A copper complex with 13 nuclei, in a field

An electron spin 1/2 has H = 300 Sᶻ + Σ A S·I (model values, MHz) with 1 × ⁶³Cu (I = 3/2, A = 40), 4 × ¹H (I = 1/2, A = 30), 4 × ³¹P (I = 1/2, A = 24) and 4 × ¹H (I = 1/2, A = −3). Bound the lowest energy E at M = Sᶻ + Σ Iᶻ = −6, 0 and 4.

Bounds are rounded outwards (lower ones down, upper ones up), and the pieces' minima and the coefficients in Hψ/ψ are rounded down. Gains and percentages come from the printed bounds.

A star of bonds has no sign problem, so by Perron–Frobenius each group's total spin K is maximal in the lowest state, K = (3/2, 2, 2, 2). Give each a piece A S·K + βSᶻ − μm, with m = Sᶻ + Kᶻ. These sum to H − μM if Σβ = 300 + 3μ, and then E ≥ μM + the sum of their minima. Their lower Breit–Rabi levels are −A/4 − μm − ½√(A²(K+½)² + 2Aβm + β²), or AK/2 ± β/2 − μm in the stretched states m = ±(K+½). With μ = 0, β = (125, 97, 78, 0) gives E ≥ −99.478 − 84.578 − 67.847 − 3.000 = −254.903 at every M.

Barta's bound is E ≥ min Hψ/ψ for any ψ > 0, with the off-diagonal elements made negative. View a group as 2K qubits with n up, and take ψ = Π zⁿ. To the diagonal energy, flip-flops add −Σ|A|z(2K − n)/2 with the electron up, and −Σ|A|n/(2z) with it down.

M = −6. The basis state Sᶻ = −1/2, Kᶻ = (1/2, −2, −2, −2) gives E ≤ −(300 + 40×1/2 − 30×2 − 24×2 + 3×2)/2 = −109. With μ = −30 the minima are:
  A = 40, β = 105.7, at m = −1: −10 − 30 − ½√(80² − 8456 + 105.7²) ≥ −87.741
  A = 30, β = 90, at m = −5/2 (stretched): 30 − 45 − 75 ≥ −90.000
  A = 24, β = 50, at m = −5/2 (stretched): 24 − 25 − 75 ≥ −76.000
  A = −3, β = −35.7, at m = −5/2 (stretched): −3 + 17.85 − 75 ≥ −60.150
So E ≥ −87.741 − 90.000 − 76.000 − 60.150 + 180 = −133.891. With z = (1.84, 0.947, 0.637, 0.0464), Hψ/ψ is at least:
  electron up, Σn = 1: −129.075 + 56.8n₁ + 29.205n₂ + 19.644n₃ − 1.431n₄, least at (0, 0, 0, 1): −130.506
  electron down, Σn = 2: −69 − 30.87n₁ − 30.84n₂ − 30.839n₃ − 30.828n₄, least at (2, 0, 0, 0): −130.74
So E ≥ −130.74 by Barta. Diagonalizing 14 states certifies [−125.5679, −125.5678], with ⟨Kᶻ⟩ ≈ (−0.37, −1.47, −1.75, −2.00).

M = 0. The basis state Sᶻ = −1/2, Kᶻ = (3/2, 2, −1, −2) gives E ≤ −(300 + 40×3/2 + 30×2 − 24×1 + 3×2)/2 = −201. With μ = −10.5 the minima are:
  A = 40, β = 73, at m = 1: −10 + 10.5 − ½√(80² + 5840 + 73²) ≥ −65.775
  A = 30, β = 104, at m = 1/2: −7.5 + 5.25 − ½√(75² + 3120 + 104²) ≥ −72.181
  A = 24, β = 107, at m = 1/2: −6 + 5.25 − ½√(60² + 2568 + 107²) ≥ −67.115
  A = −3, β = −15.5, at m = −5/2 (stretched): −3 + 7.75 − 26.25 ≥ −21.500
So E ≥ −65.775 − 72.181 − 67.115 − 21.500 = −226.571. With z = (2.65, 2.65, 2.65, 1), Hψ/ψ is at least:
  electron up, Σn = 7: −382.2 + 73n₁ + 54.75n₂ + 43.8n₃, least at (0, 0, 3, 4): −250.8
  electron down, Σn = 8: −69 − 27.548n₁ − 20.661n₂ − 16.529n₃, least at (3, 4, 1, 0): −250.817
So E ≥ −250.817 by Barta. Diagonalizing 140 states certifies [−212.831, −212.830], with ⟨Kᶻ⟩ ≈ (1.19, 1.16, 0.11, −2.00).

M = 4. The basis state Sᶻ = −1/2, Kᶻ = (3/2, 2, 2, −1) gives E ≤ −(300 + 40×3/2 + 30×2 + 24×2 + 3×1)/2 = −235.5. With μ = 1 the minima are:
  A = 40, β = 122, at m = 1: −10 − 1 − ½√(80² + 9760 + 122²) ≥ −99.097
  A = 30, β = 95, at m = 3/2: −7.5 − 1.5 − ½√(75² + 8550 + 95²) ≥ −85.158
  A = 24, β = 76, at m = 3/2: −6 − 1.5 − ½√(60² + 5472 + 76²) ≥ −68.427
  A = −3, β = 10, at m = −3/2: 0.75 + 1.5 − ½√(7.5² + 90 + 10²) ≥ −5.597
So E ≥ −99.097 − 85.158 − 68.427 − 5.597 + 4 = −254.279. With z = (5.1, 7.2, 9.2, 83), Hψ/ψ is at least:
  electron up, Σn = 11: −1608.6 + 122n₁ + 123n₂ + 122.4n₃ + 123n₄, least at (3, 4, 4, 0): −261
  electron down, Σn = 12: −69 − 23.922n₁ − 17.084n₂ − 13.305n₃ + 1.481n₄, least at (3, 4, 4, 1): −260.841
So E ≥ −261 by Barta. Diagonalizing 54 states certifies [−241.3471, −241.3470], with ⟨Kᶻ⟩ ≈ (1.49, 2.00, 2.00, −1.00).

Each bound's distance from the upper end of E's enclosure, relative to that end's gain below the basis state. The last two bounds optimize a log ψ that is quadratic in the n's:
M | gain | pieces | Barta | quadratic, lower | quadratic, upper
−6 | 16.5678 | 50% | 31% | −125.5679 (<0.01%) | −125.5678 (<0.01%)
0 | 11.83 | 116% | 321% | −214.00 (9.9%) | −212.810 (0.17%)
4 | 5.847 | 221% | 336% | −241.64 (5.0%) | −241.3470 (<0.01%)